Choosing moments to bound the energy of a C₁₄H₁₄ non-Kekulé diradical with one hexagon in the Pariser–Parr–Pople model

The molecule is C₁₄H₁₄, with the SMILES [CH2]C(=C)c1ccc(C([CH2])=C)c(C=C)c1. Its 14 carbons, numbered in that order, have one π orbital each, and the 14 bonds are 1–2–3, 4–5–6–7–8–9, 11–12–13, 2–4, 4–14, 7–11, 8–10 and 11–14. The Hamiltonian is H = −t Σ hᵢⱼ + U Σ nᵢ↑nᵢ↓ + Σ Vᵢⱼ(nᵢ − 1)(nⱼ − 1), where hᵢⱼ = Σσ (c†ᵢσ cⱼσ + h.c.) hops along a bond. Here t = 2.4 eV and U = 11.26 eV. The geometry is idealized as flat, with bonds of 1.4 Å, regular rings, radial bonds from the rings and 120° angles in the chains; 1–2–4–5, 6–7–8–10 and 7–11–12–13 are trans. The last sum has each pair of atoms once. At r Å apart, Vᵢⱼ is Ohno's form U/√(1 + (Ur/14.4)²) rounded to 0.01 eV, which at the shortest distances gives 7.59 eV at 1.40 Å, 5.25 eV at 2.425 Å and 4.68 eV at 2.80 Å.

E₀ is the lowest energy of this finite lattice model with 14 π electrons. Which of 10 families of constraints raise a lower bound on it most cheaply?

Bounds are rounded outwards (lower ones down, upper ones up). Unless stated otherwise, gaps and percentages come from the printed numbers.

The Hückel levels are ±5.640, ±4.578, ±3.661, ±2.967, ±1.903, ±1.433 and 0 (twice) eV, so 14 free electrons leave an open shell, with two in the two orbitals at 0 eV, at a total of −40.36 eV. With the interaction, the best determinant found, which breaks spin symmetry with |n↑ − n↓| up to 0.68, gives E₀ ≤ −27.363 eV, and a matrix-product state of bond dimension 200 gives E₀ ≤ −29.065 eV. Their difference, 1.702 eV, serves as the correlation energy.

A ground state makes the matrix ⟨A†B⟩ positive semidefinite for A, B in any list of operators, and has ⟨A†(Σnᵢ − 14)⟩ = 0, so the least ⟨H⟩ under these conditions is a lower bound. The first list has 1, cᵢσ, nᵢ, nᵢ↑nᵢ↓, cᵢ↑cᵢ↓, the spins Sᵢ and their adjoints. Averaging over spin rotations and particle–hole conjugation leaves 427 unknown moments, and the bound is −40.362 eV, which up to rounding is no better than dropping the interaction. No state has the optimal moments found. They make atom 2 empty, single and double with probabilities p₀ = 0.000, p₁ = 1.000 and p₂ = 0.000, for which Cauchy–Schwarz limits √(⟨h₁₂⟩² + ⟨h₂₃⟩² + ⟨h₂₄⟩²) to √(8p₁)(√p₀ + √p₂) = 0.00, yet they have √(1.321² + 1.321² + 0.704²) = 2.00.

At atom 2 the equations of motion are
  [c₂↑, H] = −2.4c₁↑ − 2.4c₃↑ − 2.4c₄↑ + 11.26n₂↓c₂↑ + φc₂↑,
  [n₂↓c₂↑, H] = 11.26n₂↓c₂↑ + φn₂↓c₂↑ − 2.4(n₂↓c₁↑ − S⁻₂c₁↓ + c†₁↓c₂↑c₂↓) − 2.4(n₂↓c₃↑ − S⁻₂c₃↓ + c†₃↓c₂↑c₂↓) − 2.4(n₂↓c₄↑ − S⁻₂c₄↓ + c†₄↓c₂↑c₂↓),
where φ = 7.59(n₁ − 1) + 7.59(n₃ − 1) + 7.59(n₄ − 1) + 5.25(n₅ − 1) + … is the potential of the other atoms.
They suggest some of these 10 candidates, each taken together with adjoints, spin-rotated images and i ↔ j:
- Hubbard operators: nᵢ↓cᵢ↑ on the 14 atoms
- bond hops: c†ᵢσ cⱼσ′ on the 14 bonds
- spin-dressed electrons: Sᶻᵢcⱼ↑ + S⁻ᵢcⱼ↓ on the 14 bonds
- charge-dressed electrons: nᵢcⱼ↑ on the 14 bonds
- spin twists: Sᵢ×Sⱼ on the 14 bonds
- distant spin dressings: Sᶻᵢcₖ↑ + S⁻ᵢcₖ↓ on the 19 pairs i, k two bonds apart
- distant hops: c†ᵢσ cₖσ′ on the 19 pairs i, k two bonds apart
- two-site density matrices: ρ ⪰ 0 on the 14 bonds
- three-site density matrices: ρ ⪰ 0 on the 19 connected triples
- stationarity conditions: ⟨[H, A†B]⟩ = 0, true of any eigenstate, for A and B of the form cᵢ↑ or nᵢ↓cᵢ↑

Each round tries every candidate left. The table gives the share of the remaining gap that it closes, and in brackets the moments that it adds. Of those that close at least 2% and a third of the round's largest share, the best per added moment is kept. A row ends when its family is kept. We stop after five rounds. Figures for sets whose bounds aren't printed use unrounded values.

candidate | round 1 | round 2 | round 3 | round 4 | round 5
Hubbard operators | 50% (133)
bond hops | 80% (513) | 64% (513)
spin-dressed electrons | 0% (345) | 12% (499) | 24% (480) | 35% (404)
charge-dressed electrons | 41% (345) | 48% (499) | 22% (480) | 23% (404) | 28% (692)
spin twists | 0% (91) | 0% (91) | 1% (273) | 13% (216) | 1% (216)
distant spin dressings | 0% (547) | 16% (775) | 23% (775) | 17% (737) | 7% (1193)
distant hops | 0% (1089) | <0.1% (1051) | 42% (961) | 28% (961) | 18% (915)
two-site density matrices | 24% (14) | 6% (0) | 4% (0) | 0% (0) | 0% (0)
three-site density matrices | 51% (698) | 34% (646) | 28% (551)
stationarity conditions | 0% (182) | 0% (182) | 0% (182) | 0% (182) | 0% (182)

round | added | moments | largest block | seconds for the kept set | E₀ ≥ | gap/correlation energy
1 | Hubbard operators | 560 | 28 | 0.3 | −34.686 | 330%
2 | bond hops | 1073 | 29 | 1.8 | −31.107 | 120%
3 | three-site density matrices | 1624 | 29 | 8.6 | −30.543 | 87%
4 | spin-dressed electrons | 2028 | 56 | 12 | −30.025 | 56%
5 | charge-dressed electrons | 2720 | 84 | 25 | −29.760 | 41%

The distant spin dressings work together with the Hubbard operators: they raise the bound by under 0.001 eV in round 1, but by 0.884 eV in round 2. Once the bond hops are in, the gain from charge-dressed electrons falls from 2.684 eV to 0.450 eV. Leaving one family out of the final set multiplies its gap by 1.28 (Hubbard operators), 2.8 (bond hops), 1.46 (three-site density matrices), 1.63 (spin-dressed electrons) and 1.38 (charge-dressed electrons).

Here are some uncertified moments of the optima found, beside the trial state's. Some spin correlations are left out.

moment | round 1 | round 2 | round 5 | trial state
⟨n₁↑n₁↓⟩ | 0.087 | 0.102 | 0.110 | 0.112
⟨n₂↑n₂↓⟩ | 0.223 | 0.202 | 0.199 | 0.200
⟨n₃↑n₃↓⟩ | 0.090 | 0.102 | 0.110 | 0.112
⟨n₄↑n₄↓⟩ | 0.226 | 0.198 | 0.205 | 0.209
⟨n₅↑n₅↓⟩ | 0.199 | 0.181 | 0.190 | 0.200
⟨h₁₂⟩ | 1.267 | 1.266 | 1.237 | 1.254
⟨h₂₃⟩ | 1.274 | 1.267 | 1.234 | 1.253
⟨h₂₄⟩ | 0.759 | 0.781 | 0.691 | 0.605
⟨h₄₅⟩ | 1.181 | 1.171 | 1.169 | 1.202
⟨h₄,₁₄⟩ | 1.238 | 1.219 | 1.203 | 1.225
⟨S₁·S₂⟩ | – | – | −0.259 | −0.263
⟨S₂·S₃⟩ | – | – | −0.258 | −0.263
⟨S₂·S₄⟩ | – | – | −0.079 | −0.052
⟨S₄·S₅⟩ | – | – | −0.204 | −0.197

The mean occupations per one-electron orbital, each rounded on its own, are:

level | round 1 | round 2 | round 5 | trial state
−5.640 | 1.998 | 1.992 | 1.984 | 1.981
−4.578 | 1.994 | 1.989 | 1.967 | 1.959
−3.661 | 1.992 | 1.978 | 1.954 | 1.943
−2.967 | 1.979 | 1.971 | 1.944 | 1.939
−1.903 | 1.944 | 1.928 | 1.899 | 1.914
−1.433 | 1.883 | 1.891 | 1.860 | 1.889
0.000 | 1.000 | 1.000 | 1.000 | 1.000
1.433 | 0.117 | 0.109 | 0.140 | 0.111
1.903 | 0.056 | 0.072 | 0.101 | 0.086
2.967 | 0.021 | 0.029 | 0.056 | 0.061
3.661 | 0.008 | 0.022 | 0.046 | 0.057
4.578 | 0.006 | 0.011 | 0.033 | 0.041
5.640 | 0.002 | 0.008 | 0.016 | 0.019

With the multipliers checked in interval arithmetic, the families kept give −29.760 ≤ E₀ ≤ −29.065 eV. For the plain Hubbard model on the same graph, in units of t, here is the bracket with the first list and Hubbard operators, and the share of it that one more family closes.

model | Hubbard, U = 1t | Hubbard, U = 2t | Hubbard, U = 4t
E₀ ≤ | −13.828 | −11.354 | −7.811
E₀ ≥ | −14.145 | −12.059 | −9.125
bond hops | 2% | 7% | 9%
spin-dressed electrons | 63% | 60% | 56%
charge-dressed electrons | 16% | 18% | 19%
spin twists | 0% | 0% | 0%
distant spin dressings | 62% | 49% | 32%
distant hops | 0% | 0% | 0%
two-site density matrices | 0% | 0% | 0%
three-site density matrices | 50% | 36% | 30%
stationarity conditions | 0% | 0% | 0%